Certified bond orders and spin densities of a six-site cluster with 12 bonds in the extended Hubbard model

The six sites have one orbital each, and the 12 bonds are 1–2–3–4–5–6, 1–3, 1–4, 1–6, 2–4, 2–5, 2–6 and 3–5. The Hamiltonian is H = −t Σ hᵢⱼ + U Σ nᵢ↑nᵢ↓ + V Σ (nᵢ − 1)(nⱼ − 1), where hᵢⱼ = Σσ (c†ᵢσ cⱼσ + h.c.) hops along a bond. Here t = −1, U = 1 and V = 0.5 on the bonds, so energies are in units of |t|.

Consider the lowest state of this finite lattice model with seven electrons and total spin S = Sᶻ = 1/2, or the equal mixture if there are several. We bound its expectation values of 12 local operators X, such as h₂₃, Sᶻ₁, n₆↑n₆↓ and S₃·S₄. A bond's order is ⟨hᵢⱼ⟩/2.

Bounds are rounded outwards (lower ones down, upper ones up, after a tiny safety margin that can shift even round values). Ratios and percentages come from the printed numbers.

The one-electron levels are −2.185, −1.245, −1, 0, 0.362 and 4.068, so seven free electrons leave an open shell, with one in the orbital at 0. Site by site, the frontier orbital is (0.71, 0, 0, 0, −0.71, 0) at 0. A Lanczos vector of spin 1/2 over 300 determinants shows that the lowest doublet has ⟨H⟩ ≤ −7.1849, against −7.1525 for the best determinant found, a correlation energy of 0.0324. So that doublet's ⟨X⟩ lies between the least and greatest values over all moments that obey its ceiling on ⟨H⟩, make ⟨A†B⟩ a positive semidefinite matrix, and have ⟨A†Z⟩ = 0 for Z = Σnᵢ − 7 and the total Sᶻ − 1/2 and S⁺. They are also invariant under the four permutations of the sites that preserve H. A and B run over 1, cᵢσ, nᵢ, nᵢ↑nᵢ↓, cᵢ↑cᵢ↓ and the spins Sᵢ and the families below, together with adjoints, spin-rotated images and i ↔ j.

level | added | moments | ⟨H⟩ ≥ | room under the ceiling | room/correlation energy | seconds for all X
1 | nᵢ↓cᵢ↑ on the 6 sites | 154 | −7.9189 | 0.7340 | 2265% | 1.1
2 | c†c and cc on all 15 pairs (the D, Q and G conditions) | 454 | −7.1883 | 0.0034 | 10% | 10
3 | Sᶻᵢcⱼ↑ + S⁻ᵢcⱼ↓ on the 12 bonds | 648 | −7.1866 | 0.0017 | 5.2% | 17
4 | stationarity conditions, ⟨[H, A†B]⟩ = 0, true of any eigenstate, for A and B of the form cᵢ↑ or nᵢ↓cᵢ↑ | 684 | −7.1866 | 0.0017 | 5.2% | 21

Each end of each interval on ⟨X⟩ has its own verified certificate.

X | free electrons | level 1 | level 2 | level 3 | level 4 | symmetry-averaged trial state
h₁₂ | −0.808 | [−1.19, −0.34] | [−0.858, −0.807] | [−0.8502, −0.8149] | [−0.8349, −0.8305] | −0.8330
h₁₃ | −0.540 | [−0.92, 0.03] | [−0.531, −0.461] | [−0.5205, −0.4716] | [−0.4988, −0.4931] | −0.4955
h₁₆ | −0.735 | [−1.31, 0.04] | [−0.801, −0.702] | [−0.7866, −0.7172] | [−0.7573, −0.7472] | −0.7534
h₂₃ | −0.577 | [−1.22, 0.39] | [−0.515, −0.393] | [−0.4967, −0.4112] | [−0.4602, −0.4493] | −0.4547
h₃₄ | −1.458 | [−1.94, −0.40] | [−1.597, −1.526] | [−1.5868, −1.5377] | [−1.5671, −1.5556] | −1.5638
h₂₃ − h₃₄ | 0.881 | [−0.43, 2.09] | [1.028, 1.188] | [1.0521, 1.1646] | [1.0979, 1.1160] | 1.1091
Sᶻ₁ | 0.250 | [−0.14, 0.33] | [0.252, 0.264] | [0.2543, 0.2616] | [0.2549, 0.2591] | 0.2589
Sᶻ₂ | 0.000 | [−0.22, 0.32] | [−0.020, 0.002] | [−0.0171, −0.0019] | [−0.0105, −0.0084] | −0.0097
n₂↑n₂↓ | 0.567 | [0.02, 0.86] | [0.492, 0.550] | [0.5022, 0.5429] | [0.5161, 0.5297] | 0.5249
n₆↑n₆↓ | 0.095 | [−0.01, 0.75] | [0.107, 0.149] | [0.1132, 0.1424] | [0.1200, 0.1355] | 0.1275
S₂·S₃ | −0.031 | [−0.57, 0.47] | [−0.026, −0.010] | [−0.0224, −0.0126] | [−0.0201, −0.0147] | −0.0171
S₃·S₄ | −0.199 | [−0.66, 0.66] | [−0.273, −0.234] | [−0.2665, −0.2390] | [−0.2561, −0.2467] | −0.2520

Level 2 proves that ⟨h₂₃⟩ > ⟨h₃₄⟩, that the interaction raises ⟨n₆↑n₆↓⟩ and that the interaction lowers ⟨S₃·S₄⟩. Level 3 proves that the spin density on site 2 is negative. Subtracting level 4's intervals of h₂₃ and h₃₄ would give [1.0954, 1.1178], 1.24 times as wide as bounding the difference itself.

A worse trial state raises the ceiling. At level 3 the interval for h₃₄ then grows like this:

ceiling raised by | room | interval | width/√room
0 | 0.0017 | [−1.5868, −1.5377] | 1.2
0.002 | 0.0037 | [−1.5983, −1.5253] | 1.2
0.005 | 0.0067 | [−1.6105, −1.5118] | 1.2
0.02 | 0.0217 | [−1.6472, −1.4663] | 1.2

From the first row to the third, the width goes as the room to the power 0.51, near the ½ expected if the least energy at fixed ⟨X⟩ is quadratic in ⟨X⟩.